⁸⁹Y in the f5/2–p3/2–p1/2–g9/2 shell model with a quadrupole force

⁸⁹Y is modelled as eleven protons outside an inert ⁷⁸Ni core, in the finite basis of the orbits 0f5/2, 1p3/2, 1p1/2 and 0g9/2 at ε = 0, 1.1, 2.5 and 4 MeV. They interact only through the force −0.07 MeV·(r₁r₂/b²)² P₂(cos θ₁₂) between distinct nucleons, for oscillator orbitals of length b. Bound the ground-state energy E, the lowest of 51,610 levels.

After allowing for any numerical error, bounds are rounded outwards (lower ones down, upper ones up). Gaps come from the printed numbers, and each set of other percentages is rounded to sum to 100%, counting any unlisted rest.

Some diagonal elements of the interaction V, in MeV:
p3/2–p3/2, J = 0, 2: −0.283, 0.170
p3/2–p1/2, J = 1, 2: 0.283, 0.057
p3/2–g9/2, J = 3…6: −0.231, 0.105, 0.210, −0.126
p1/2–p1/2, J = 0: 0
p1/2–g9/2, J = 4, 5: 0, 0
g9/2–g9/2, J = 0, 2, 4, 6, 8: −0.513, −0.334, −0.008, 0.249, 0.093
Between J = 0 pairs in f5/2, p3/2, p1/2, g9/2, V ≈ [−0.324, −0.069, −0.339, 0; −0.069, −0.283, −0.401, 0; −0.339, −0.401, 0, 0; 0, 0, 0, −0.513].

Average over all determinants of (f5/2)⁶ (p3/2)⁴ (p1/2)¹. Pair counts times means of the unrounded V are 15·0.065 for f5/2–f5/2, 24·0.014 for f5/2–p3/2, 6·0.098 for f5/2–p1/2, 6·0.095 for p3/2–p3/2 and 4·0.142 for p3/2–p1/2. With Σε = 6.9, this centroid gives E ≤ 9.94.

H is the sum over 55 pairs of V + (ε₁ + ε₂)/10, whose lowest eigenvalues are at least −0.551 (J = 0⁺), −0.309 (J = 2⁺), −0.114 (J = 0⁺) and −0.107 (J = 2⁺). So E ≥ 55·(−0.551) ≥ −30.31. By Sasaki's bound one pair state holds at most (11 − 1)/2 = 5 pairs, so filling the multiplets gives E ≥ 5·(−0.551) + 25·(−0.309) + 5·(−0.114) + 20·(−0.107) ≥ −13.19.

Minimizing ⟨H⟩ over two-body density matrices that obey necessary conditions gives a lower bound. Coupled to good angular momentum, the matrix has 65 entries. D, Q and G require ⟨O†O⟩ ≥ 0 for O = aa, a†a† and a†a, and T1 and T2 require ⟨O†O + OO†⟩ ≥ 0 for a†a†a† and a†a†a, in blocks labelled by the rank and parity of O. Where a row's optimum clearly violates a block not yet imposed, one is named.
conditions | blocks, largest size | E ≥ | gap | violated eigenvalue | time
D | 13, 6 | −30.3032 | 5422% | G(1⁺): −10 | 30 ms
DQ | 26, 6 | −9.0584 | 2559% | G(1⁺): −4.5 | 40 ms
DG | 29, 9 | 9.4853 | 60% | Q(0⁺): −0.080 | 50 ms
DQG | 42, 9 | 9.6710 | 35% | T2(11/2⁺): −0.032 | 80 ms
+T1 | 63, 16 | 9.9152 | 2.0% | T2(1/2⁻): −0.0041 | 0.2 s
+T2 | 88, 50 | 9.9299 | 0.027% | – | 1 s
From above, Hartree–Fock (60 ms) gives 9.9301 and diagonalization in the better parity sector (25,802 states, 1 s) gives 9.9301. So 9.9299 ≤ E ≤ 9.9301 MeV, with the lower bound from the +T2 row, whose own certificate isn't printed. Gaps to that upper bound are shares of 0.742 MeV, the depth of V's lowest eigenvalue.

In the trial state, the DQG certificate's squares make up its gap of 0.2591 MeV (G 83%, D 16%, Q 1%). Of its 16 G blocks, these matter most. Listed, from unrounded values, are the lowest eigenvalue at the DQ optimum, the MeV lost if the block is dropped, its squares' value in the trial state, and the main transitions in its leading square.
block | eigenvalue | loss | value | transitions
(1⁺) | −4.50 | 0.23 | 0.20 | 33% p3/2→p3/2, 33% p3/2→f5/2, 21% f5/2→f5/2
(3⁻) | 0.50 | 0.046 | <0.001 | 82% g9/2→p3/2, 18% g9/2→f5/2
(2⁺) | −4.50 | 0.043 | 0.01 | 50% p1/2→f5/2, 30% p1/2→p3/2, 13% g9/2→g9/2
(3⁺) | −4.50 | 0.032 | 0.002 | 72% g9/2→g9/2, 19% f5/2→f5/2, 6% p3/2→p3/2
(2⁻) | 0.50 | 0.030 | <0.001 | 100% g9/2→f5/2

The orbits' occupations (uncertified), and the number of pairs in the fullest J = 0 state, with I the total spin:
optimum | f5/2 | p3/2 | p1/2 | g9/2 | pairs | ⟨I²⟩
DQ | 3.00 | 2.00 | 1.00 | 5.00 | 30.00 | −1424.3
DQG | 5.87 | 3.85 | 0.17 | 1.11 | 1.02 | 0.1
+T1 | 5.98 | 3.94 | 0.75 | 0.33 | 1.02 | 4.5
+T2 | 6.00 | 4.00 | 1.00 | <0.001 | 1.00 | 0.8
Hartree–Fock | 6.00 | 4.00 | 1.00 | 0 | 1.00 | 0.8
diagonalization | 6.00 | 4.00 | 1.00 | <0.001 | 1.00 | 0.8

The lowest level of each of these spins, with the same H, has these two lower bounds and upper bound:
I | DQG | +T2 | E ≤
1/2 | 9.67 | 9.92 | 9.94
3/2 | 9.69 | 9.93 | 11.60
5/2 | 9.73 | 9.96 | 12.04
7/2 | 9.81 | 10.00 | 11.89
9/2 | 9.92 | 10.06 | 10.08
11/2 | 10.08 | 10.28 | 11.88
13/2 | 10.26 | 10.60 | 12.29
These figures can't order I = 3/2 against I = 1/2. Above the I = 1/2 level, I = 9/2 lies at 0.12 to 0.16, I = 11/2 lies at 0.34 to 1.96 and I = 7/2 lies at 0.06 to 1.97 MeV, and I = 5/2 and 13/2 lie above it too.